Temple and Lehmann bounds for the field of an exponential charge in the s wave

In the continuum in three dimensions, H = −½∇² + V(r) in atomic units, with V(r) = −1/r + (1/r + 0.02)e^(−0.04r). Bound the lowest level E with ℓ = 0, using N-term polynomials in r times r e^(−0.06r) or in r² times r e^(−0.001r²) as reduced radial functions. Errors are relative to the binding energy.

Bounds are rounded outwards (lower ones down, upper ones up), and Temple's parameter ρ is rounded down. Errors and the gap come from the printed numbers.

Temple's bound, E ≥ ⟨H⟩ − σ²/(ρ − ⟨H⟩) with σ² = ⟨H²⟩ − ⟨H⟩², follows from (H − E)(H − ρ) ≥ 0. It needs a ρ above ⟨H⟩ and no higher than the rest of this sector's spectrum. Interval arithmetic shows V ≥ −0.0089268 − 0.0000028322/sinh²(0.017r) − 0.0108508518 sech²(0.017r). That Pöschl–Teller potential, a constant plus ½[α²s(s − 1)/sinh²(αr) − α²b(b + 1) sech²(αr)] with α = 0.017, s = 0.98 and b = 8.18, adds ½[−α²(b − s − 2n)²] to that constant for n nodes. It therefore has its second level at −0.0089268 + ½[−(0.017·5.2)²] ≈ −0.012834, so take ρ = −0.0129. For reference, node counting gives −0.0163279367 < E < −0.0163279366. The tables give the N-term Ritz upper bound, that state's variance and Temple bound, and Lehmann's lower bound. Brackets give errors from the middle of the node count's interval.

For u = r e^(−0.06r), Hu/u = −0.94/r − 0.0018 + e^(−0.04r)/r + 0.02e^(−0.04r). ⟨1/r⟩ = 3/50 = 0.06, ⟨e^(−0.04r)/r⟩ = 27/800 = 0.03375 and ⟨e^(−0.04r)⟩ = 27/64 = 0.421875, so ⟨H⟩ ≈ −0.0160125. The square is 0.8836/r² + 0.003384/r + 0.00000324 − 1.88e^(−0.04r)/r² − 0.0412e^(−0.04r)/r − 0.000072e^(−0.04r) + e^(−0.08r)/r² + 0.04e^(−0.08r)/r + 0.0004e^(−0.08r), so ⟨H²⟩ ≈ 0.006361920 + 0.000203040 + 0.000003240 − 0.010152000 − 0.001390500 − 0.000030375 + 0.004320000 + 0.000864000 + 0.000086400 ≈ 0.000265725 and σ² ≈ 9.325×10⁻⁶. Temple subtracts (9.325×10⁻⁶)/0.003113 ≈ 0.002996.
With u normalized and ru added, the matrices of 1, H and H² are S ≈ [[1, 25], [25, 833.333]], H ≈ [[−0.0160125, −0.404922], [−0.404922, −12.6348]] and G ≈ [[0.000265725, 0.00645647], [0.00645647, 0.196193]]. From the unrounded entries, Ritz's equation is λ² + 0.0275156λ + 0.000184092 ≈ 0. Lehmann's bound, the best Temple bound in the span, is the root below ρ of det(G − ρH − λ(H − ρS)), here λ² − 0.0125231λ − 0.000479220 ≈ 0.
N | Ritz | its σ² | its Temple bound | Lehmann
1 | −0.01601 (1.9%) | 9.32×10⁻⁶ | −0.0191 (17%) | −0.0191 (17%)
2 | −0.01603 (1.8%) | 6.41×10⁻⁶ | −0.0181 (11%) | −0.01651 (1.1%)
3 | −0.0162734 (0.33%) | 4.62×10⁻⁷ | −0.016411 (0.51%) | −0.016363 (0.21%)
4 | −0.0163185 (0.058%) | 7.85×10⁻⁷ | −0.01655 (1.4%) | −0.016363 (0.21%)
6 | −0.0163242 (0.023%) | 1.59×10⁻⁷ | −0.016371 (0.26%) | −0.0163318 (0.024%)
8 | −0.01632778 (0.00096%) | 2.84×10⁻⁸ | −0.0163361 (0.050%) | −0.0163293 (0.0083%)
At N = 8 (60 ms), the Ritz state's innermost 1% of probability carries 88% of σ², and its outermost 1% carries 1%.

For u = r e^(−0.001r²), Hu/u = −1/r + 0.003 − 0.000002r² + e^(−0.04r)/r + 0.02e^(−0.04r). ⟨1/r⟩ = √5/(25√π) ≈ 0.05046265044, ⟨r²⟩ = 750, ⟨e^(−0.04r)/r⟩ ≈ 0.02471111956 and ⟨e^(−0.04r)⟩ ≈ 0.3966770766, so ⟨H⟩ ≈ −0.01631798935. The square is 1/r² − 0.006/r + 0.000009 + 0.000004r − 0.000000012r² + 0.000000000004r⁴ − 2e^(−0.04r)/r² − 0.034e^(−0.04r)/r + 0.00012e^(−0.04r) − 0.000004r e^(−0.04r) − 0.00000008r²e^(−0.04r) + e^(−0.08r)/r² + 0.04e^(−0.08r)/r + 0.0004e^(−0.08r), so ⟨H²⟩ ≈ 0.00400000000000 − 0.00030277590264 + 0.00000900000000 + 0.00010092530088 − 0.00000900000000 + 0.00000375000000 − 0.00515030617706 − 0.00084017806487 + 0.00004760124919 − 0.00003355515605 − 0.00001708959339 + 0.00183298409117 + 0.00055211874468 + 0.00007287466018 ≈ 0.0002663491521 and σ² ≈ 7.2376×10⁻⁸. Temple subtracts (7.2376×10⁻⁸)/0.0034180 ≈ 0.00002117.
Adding r²u gives S ≈ [[1, 750], [750, 937500]], H ≈ [[−0.016318, −12.1951], [−12.1951, −13857.5]] and G ≈ [[0.000266349, 0.198555], [0.198555, 208.165]]. From the unrounded entries, Ritz's equation is λ² + 0.028967770λ + 0.00020641397 ≈ 0. Lehmann's is λ² + 0.027430202λ + 0.00018122976 ≈ 0.
N | Ritz | its σ² | its Temple bound | Lehmann
1 | −0.0163179 (0.061%) | 7.24×10⁻⁸ | −0.016340 (0.074%) | −0.016340 (0.074%)
2 | −0.0163193 (0.053%) | 6.44×10⁻⁸ | −0.016339 (0.068%) | −0.0163370 (0.056%)
3 | −0.01632757 (0.0022%) | 5.16×10⁻⁹ | −0.0163291 (0.0071%) | −0.01632888 (0.0058%)
4 | −0.01632775 (0.0011%) | 2.79×10⁻⁹ | −0.01632857 (0.0039%) | −0.01632853 (0.0036%)
6 | −0.0163279246 (0.000074%) | 2.94×10⁻¹⁰ | −0.016328011 (0.00046%) | −0.016328008 (0.00044%)
8 | −0.0163279349 (0.000011%) | 5.93×10⁻¹¹ | −0.016327953 (0.00010%) | −0.016327952 (0.000094%)
At N = 8 (1.2 s), the Ritz state's innermost 1% of probability carries 19% of σ², and its outermost 1% carries 16%.

With ρ = −0.0129, the tables give at best −0.016327952 ≤ E ≤ −0.0163279349, a gap of 0.00010%.